Weighted clusters for the spin-1/2 Heisenberg model on the line graph of the dice lattice, J = (1, 1, 0.6, 0.2)

Spins 1/2 sit on the infinite line graph of the dice lattice (a site on each of its bonds, with two sites joined if those bonds meet). Its 2D cell has six sites (A1 to A6), and A4(−1,1) is A4 shifted by (−1,1) cells. Each cell's 21 bonds form four symmetry classes:
class 1, J₁ = 1: A1–A4(−1,1), A1–A5(0,1), A2–A3(−1,1), A2–A6(−1,0), A3–A6(0,−1), A4–A5(1,0) (making triangles)
class 2, J₂ = 1: A1–A2, A1–A6, A2–A5, A3–A4, A3–A5, A4–A6 (making hexagons)
class 3, J₃ = 0.6: A1–A4, A1–A5, A2–A3, A2–A6, A3–A6, A4–A5 (making triangles)
class 4, J₄ = 0.2: A1–A3, A2–A4, A5–A6 (making dimers)
H = Σ J Sᵢ·Sⱼ counts each bond once, with ħ = 1. Bound the ground-state energy per site, e.

Bounds are rounded outwards (lower ones down, upper ones up), and a tiny safety margin can shift even round values. Unless stated otherwise, gaps and percentages come from the printed numbers.

Let c₁, c₂, c₃, c₄ be the means of ⟨S·S⟩ over each class. Then e = c₁ + c₂ + 0.6 c₃ + 0.1 c₄. Adding angular momenta shows 3c₁ ≥ −3/4 on a triangle (A1, A5(0,1), A4(−1,1)), 2c₂ + c₃ ≥ −3/4 on a triangle (A1, A4, A6) and 4c₂ + 4c₃ + 2c₄ ≥ −3/2 on a 5-site simplex (A1, A3, A4, A5, A6). Multiplying by 1/3, 0.4 and 0.05 and summing gives e ≥ −0.6250.

Any state bounds e from above. These repeat a unit along the given cell vectors, perhaps with commuting or disjoint gates on top, so that interval arithmetic can evaluate them on the infinite lattice.
optimized unit | repeated by | e ≤
six unentangled spins | (1,0) (0,1) | −0.3 + 10⁻⁶
six spins with 21 commuting gates exp(−iθSᶻSᶻ), one a bond, in local axes | (1,0) (0,1) | −0.4216
one 12-site cluster | (1,0) (1,−2) | −0.4508
one 16-site and one 8-site cluster joined by five 4-site gates | (2,−2) (1,1) | −0.4755

For Anderson's cluster bound, spread one cell's total couplings, 6 for c₁, 6 for c₂, 3.6 for c₃ and 0.6 for c₄, over the matching terms in a cluster, to make an operator W. Averaged over its symmetry copies, ⟨W⟩ = 6e in the ground state, so e ≥ λ/6 for its lowest eigenvalue λ. The weights can be tuned, and other terms added with weights that cancel over equivalent places, since neither changes that average. These are six of 49 clusters tried with tuned weights, each the best trade-off of bound and simplicity in its size range, except IV, picked as a weaker contrast:
I, A1 with five of its seven neighbours: A1, A3, A2, A6, A5(0,1), A4(−1,1)
II, A1 with its seven neighbours: A1, A3, A2, A6, A4, A5, A5(0,1), A4(−1,1)
III, a 6-site simplex with five of its twelve neighbours: A1, A2, A3, A4, A5, A6, A2(1,−1), A6(0,−1), A1(0,−1), A4(−1,0), A6(−1,0)
IV, a square with eight of its ten neighbours: A1, A6, A3(0,1), A5(0,1), A2, A4, A2(0,1), A4(0,1), A3, A5, A1(0,1), A6(0,1)
V, a 6-site simplex with seven of its twelve neighbours: A1, A2, A3, A4, A5, A6, A2(1,−1), A6(0,−1), A1(0,−1), A4(−1,0), A6(−1,0), A3(−1,1), A4(−1,1)
VI, a square with its ten neighbours and two further sites: A1, A6, A3(0,1), A5(0,1), A2(1,0), A4(−1,1), A4(1,0), A2(−1,1), A2, A4, A2(0,1), A4(0,1), A3, A5, A1(0,1), A6(0,1)

The table has certified lower bounds on e, with the number of free weights in brackets. The gap is from a row's best bound to the best trial state's energy, relative to that energy's magnitude, 0.4755.
cluster | sites | bonds by class | equal weights | tuned weights | added pair terms | added four-site terms | gap | seconds
I | 6 | 3+2+3+1 | −0.8751 | −0.6436 (2) | none free | none free | 35% | <0.1
II | 8 | 3+6+6+3 | −0.6251 | −0.5451 (7) | none free | −0.5401 (24) | 14% | 0.2
III | 11 | 7+8+6+3 | −0.6333 | −0.5354 (20) | −0.5350 (43) | not run | 13% | 1
IV | 12 | 2+12+12+6 | −1.0083 | −0.8516 (6) | none free | −0.8516 (25) | 79% | 1
V | 13 | 10+9+6+3 | −0.6464 | −0.5304 (24) | −0.5291 (63) | not run | 11% | 8
VI | 16 | 6+12+12+8 | −0.5872 | −0.5295 (8) | −0.5289 (19) | not run | 11% | 34
On VI, tuned weights close 52% of the gap from −0.5872 and added pair terms 0.54%. The 11 sites of III beat the 12 of IV by 0.3166.

Number the sites of VI from 1 to 16. Each row's terms share its weight evenly.
for | terms | equal weight | mean in a ground state of that W | tuned weight
c₁ | 1–4, 2–3 | 2 | −0.005 | 2.433
c₁ | 1–6, 2–5, 3–5, 4–6 | 4 | −0.363 | 3.567
c₂ | 1–2, 3–4 | 1 | −0.472 | 2.555
c₂ | 1–9, 2–10, 3–12, 4–11 | 2 | 0.011 | 2.976
c₂ | 9–14, 10–13, 11–15, 12–16 | 2 | −0.712 | 0.449
c₂ | 13–14, 15–16 | 1 | 0.063 | 0.02
c₃ | 1–10, 2–9, 3–11, 4–12 | 1.2 | −0.084 | 2.46
c₃ | 1–14, 2–13, 3–16, 4–15 | 1.2 | −0.044 | 0.96
c₃ | 9–13, 10–14, 11–16, 12–15 | 1.2 | −0.096 | 0.18
c₄ | 1–13, 2–14, 3–15, 4–16 | 0.3 | 0.084 | 0.376
c₄ | 5–7, 6–8 | 0.15 | −0.131 | 0
c₄ | 9–10, 11–12 | 0.15 | 0.093 | 0.224
Equal weights let c₂ be −0.712 on 9–14 but 0.063 on the equivalent 13–14. Tuning gives these two terms the weights 0.11 and 0.010, and both means become −0.292 in a mixture of the tuned W's lowest states. For total Sᶻ = 0, 1, 2, 3, 4, W's lowest levels are −3.1767, −3.1767, −3.1767, −3.1723, −3.1626, and no other sector goes below the least of them. With these rounded weights, interval Cholesky factorization proves W ≥ −3.1767, so e ≥ −0.5295.

That optimum still tells apart operators that the lattice makes equivalent. Added terms equalize the sets (a) and (b) in turn, each the best of up to four tried, using three of the eleven further free weights.
set | added terms | mean just before its turn | weight
(a) | S·S on 1–8, 2–7, 3–7, 4–8 | −0.015 | 0.11
(a) | S·S on 1–16, 2–15, 3–14, 4–13 | −0.024 | −0.04
(a) | S·S on 5–14, 5–15, 6–13, 6–16 | −0.050 | −0.07
(b) | S·S on 1–12, 2–11, 3–9, 4–10 | 0.016 | 0.047
(b) | S·S on 5–13, 5–16, 6–14, 6–15 | −0.011 | −0.047
The twelve earlier weights are now 2.44, 3.56, 2.548, 2.984, 0.448, 0.02, 2.503, 0.877, 0.22, 0.31, 0.022, 0.268. With this rounding, W ≥ −3.1747, so e ≥ −0.5292, a gain of 0.0003. With unrounded weights, the two steps bring 62% and 38% of the gain. The table's −0.5289 comes from a separate certificate, with all 19 free weights tuned to seven decimals.

The best lower bound is the table's entry for VI with added pair terms, whose certificate isn't printed. So −0.5289 ≤ e ≤ −0.4755, which is 0.1755 to 0.2289 below the unentangled state's −0.3. Diagonalizing 18 sites with periods (1,1) (1,−2) gives an uncertified −0.4980.
uncertified mean | optimum of cluster VI | best trial state | difference × coefficient in e
c₁ | −0.2152 | −0.1789 | 0.0363
c₂ | −0.2960 | −0.3070 | −0.0110
c₃ | −0.0380 | 0.0189 | 0.0341
c₄ | 0.0525 | −0.0110 | −0.0064
The last column adds up to 0.0530, which differs from cluster VI's gap of 0.0534 owing to rounding.

Retuning cluster V, without added terms, at other values of J₃ gives these bounds, beside its uncertified means:
J₃ | e ≥ | c₁ | c₂ | c₃ | c₄
0 | −0.6265 | −0.19 | −0.41 | 0.21 | −0.23
0.2 | −0.5855 | −0.19 | −0.41 | 0.20 | −0.20
0.4 | −0.5495 | −0.20 | −0.40 | 0.16 | −0.14
0.8 | −0.5688 | −0.21 | −0.22 | −0.20 | 0.24
1 | −0.6108 | −0.21 | −0.21 | −0.21 | 0.24
1.4 | −0.6995 | −0.20 | −0.21 | −0.23 | 0.24
Used as a trial state at another J₃, the original ground state has energy e + (c₃)(J₃ − 0.6), which can't be below that row's bound. Since e ≤ −0.4755, J₃ = 1.4 gives c₃ ≥ (−0.6995 + 0.4755)/0.8 ≥ −0.280.